Weighted Anderson clusters for a spin-(½, 1, ½) Heisenberg strip with three sites and three triangles per cell

Each cell n ∈ ℤ has spins aₙ, bₙ and cₙ of lengths ½, 1 and ½ (ħ = 1), and

H = Σₙ [aₙ·bₙ + aₙ·cₙ + cₙ·aₙ₊₁ + aₙ·aₙ₊₁ + bₙ·cₙ + cₙ·bₙ₊₁].

Bound the ground-state energy per cell, e, by sharing each coupling among its copies in a finite cluster, equally and then optimally.

Gaps come from the printed, rounded bounds.

If the translates of K add up to H, then e is at least K's lowest level. All bounds are verified and rounded outwards. On the consecutive sites c₁, a₂, b₂, c₂, a₃ (written c₁…a₃), equal shares give

K = a₂·b₂ + a₂·c₂ + (1/2) (c₁·a₂ + c₂·a₃) + a₂·a₃ + b₂·c₂ + c₁·b₂.

For total spin 0, with c₁ + a₂ and c₁ + a₂ + b₂ of lengths (1, 0), (0, 1) or (1, 1), the matrix is [[−9/4, 0, √2/2], [0, −5/4, −√2/2], [√2/2, −√2/2, −7/4]]. The sectors of K begin at −(7 + 2√5)/4 ≈ −2.86803 for total spin 0 (3 multiplets), −2.178 for 1 (6), −0.531 for 2 (4) and 2.25 for 3 (1). So e ≥ −2.869.

The lowest multiplet has ⟨c₁·a₂⟩ = 0.17 and ⟨c₂·a₃⟩ = −0.27. To first order, moving part of a positive coupling to a copy with a higher mean raises the level. Optimizing and rounding gives

K = a₂·b₂ + a₂·c₂ + c₁·a₂ + a₂·a₃ + b₂·c₂ + c₁·b₂.

For total spin 0, with c₁ + a₂ and c₁ + a₂ + b₂ of lengths (1, 0), (0, 1) or (1, 1), the matrix is [[−7/4, 0, √2/2], [0, −7/4, −√2/2], [√2/2, −√2/2, −7/4]]. The sectors of K begin at −2.75 for total spin 0, −2.25 for 1, −0.75 for 2 and 2.25 for 3. So e ≥ −2.75.

Matrix-product states of bond dimension χ give e ≤ −1.856 (χ = 2), −2.024 (χ = 4), −2.046 (χ = 8), −2.055 (χ = 16) and −2.057 (χ = 32 to 48). For 9 of the 19 clusters tried, picked by their results, the table has the lower bound with equal shares, that level's total spin, and the bound with optimized shares. A gap is the distance to −2.057 as a fraction of |e| ≈ 2.057.

cluster | spins | states | equal shares | total spin | gap | optimized | gap | time
a₁…b₂ | 5 | 72 | −2.344 | 3/2 | 14% | −2.344 | 14% | 0.01 s
a₁…c₂ | 6 | 144 | −2.552 | 1 | 24% | −2.344 | 14% | 0.04 s
a₁…a₃ | 7 | 288 | −2.563 | ½ | 25% | −2.189 | 6.4% | 0.06 s
c₁…a₄ | 8 | 576 | −2.457 | 0 | 19% | −2.184 | 6.2% | 0.1 s
a₁…b₃ | 8 | 864 | −2.287 | 3/2 | 11% | −2.155 | 4.8% | 0.09 s
b₁…c₃ | 8 | 864 | −2.389 | 3/2 | 16% | −2.326 | 13% | 0.1 s
a₁…c₃ | 9 | 1728 | −2.318 | 1 | 13% | −2.154 | 4.7% | 0.3 s
a₁…a₄ | 10 | 3456 | −2.356 | ½ | 15% | −2.129 | 3.5% | 0.7 s
a₁…b₄ | 11 | 10368 | −2.214 | 3/2 | 7.6% | −2.107 | 2.4% | 1 s

So −2.107 ≤ e ≤ −2.057. The lower bound comes from the row a₁…b₄, by a separate certificate that is not printed. Optimized, a₁…a₃ already beats the −2.214 of eleven spins with equal shares. The cluster b₁…c₃, which cuts a₁·b₁, a₁·c₁, a₁·a₂, c₀·b₁ on the left and c₃·a₄, a₃·a₄, c₃·b₄ on the right, leaves an optimized gap of 0.269, which is 2.7 times the 0.098 of a₁…b₃, which cuts c₀·a₁, a₀·a₁, c₀·b₁ on the left and a₃·c₃, a₃·a₄, b₃·c₃ on the right.

On a₁…b₄, the rounded shares below, listed from left to right, prove e ≥ −2.109. This cluster's −2.107 in the table above uses the shares before rounding. At the optimum, some state of the lowest level gives all copies of a term one mean. The means are uncertified.

term | copies' means at equal shares | new shares | common mean at the optimum | trial state
aₙ·bₙ | −0.85, −0.15, −0.15, −0.85 | 0.09, 0.41, 0.41, 0.09 | −0.374 | −0.399
aₙ·cₙ | 0.14, −0.03, −0.10 | 0.18, 0.46, 0.36 | −0.005 | −0.002
cₙ·aₙ₊₁ | −0.10, −0.03, 0.14 | 0.36, 0.46, 0.18 | −0.005 | −0.002
aₙ·aₙ₊₁ | −0.33, −0.48, −0.33 | 0.26, 0.48, 0.26 | −0.394 | −0.350
bₙ·cₙ | −0.67, −0.70, −0.64 | 0.22, 0.46, 0.32 | −0.664 | −0.653
cₙ·bₙ₊₁ | −0.64, −0.70, −0.67 | 0.32, 0.46, 0.22 | −0.665 | −0.653

Periodic rings have the uncertified energies per cell −1.9977 for 3 cells (above [−2.107, −2.057]) and −2.0743 for 4 (inside).

With coupling J on cₙ·bₙ₊₁, the cluster c₁…a₃ has these rounded best shares. The upper bounds use χ ≤ 16.

J | equal-share bound | shares of cₙ·aₙ₊₁ | e ≥ | e ≤
0.25 | −2.164 | 0.65, 0.35 | −2.097 | −1.952
0.5 | −2.391 | 1, 0 | −2.25 | −1.918
1.5 | −3.358 | 1, 0 | −3.25 | −2.441
2 | −3.851 | 1, 0 | −3.75 | −2.890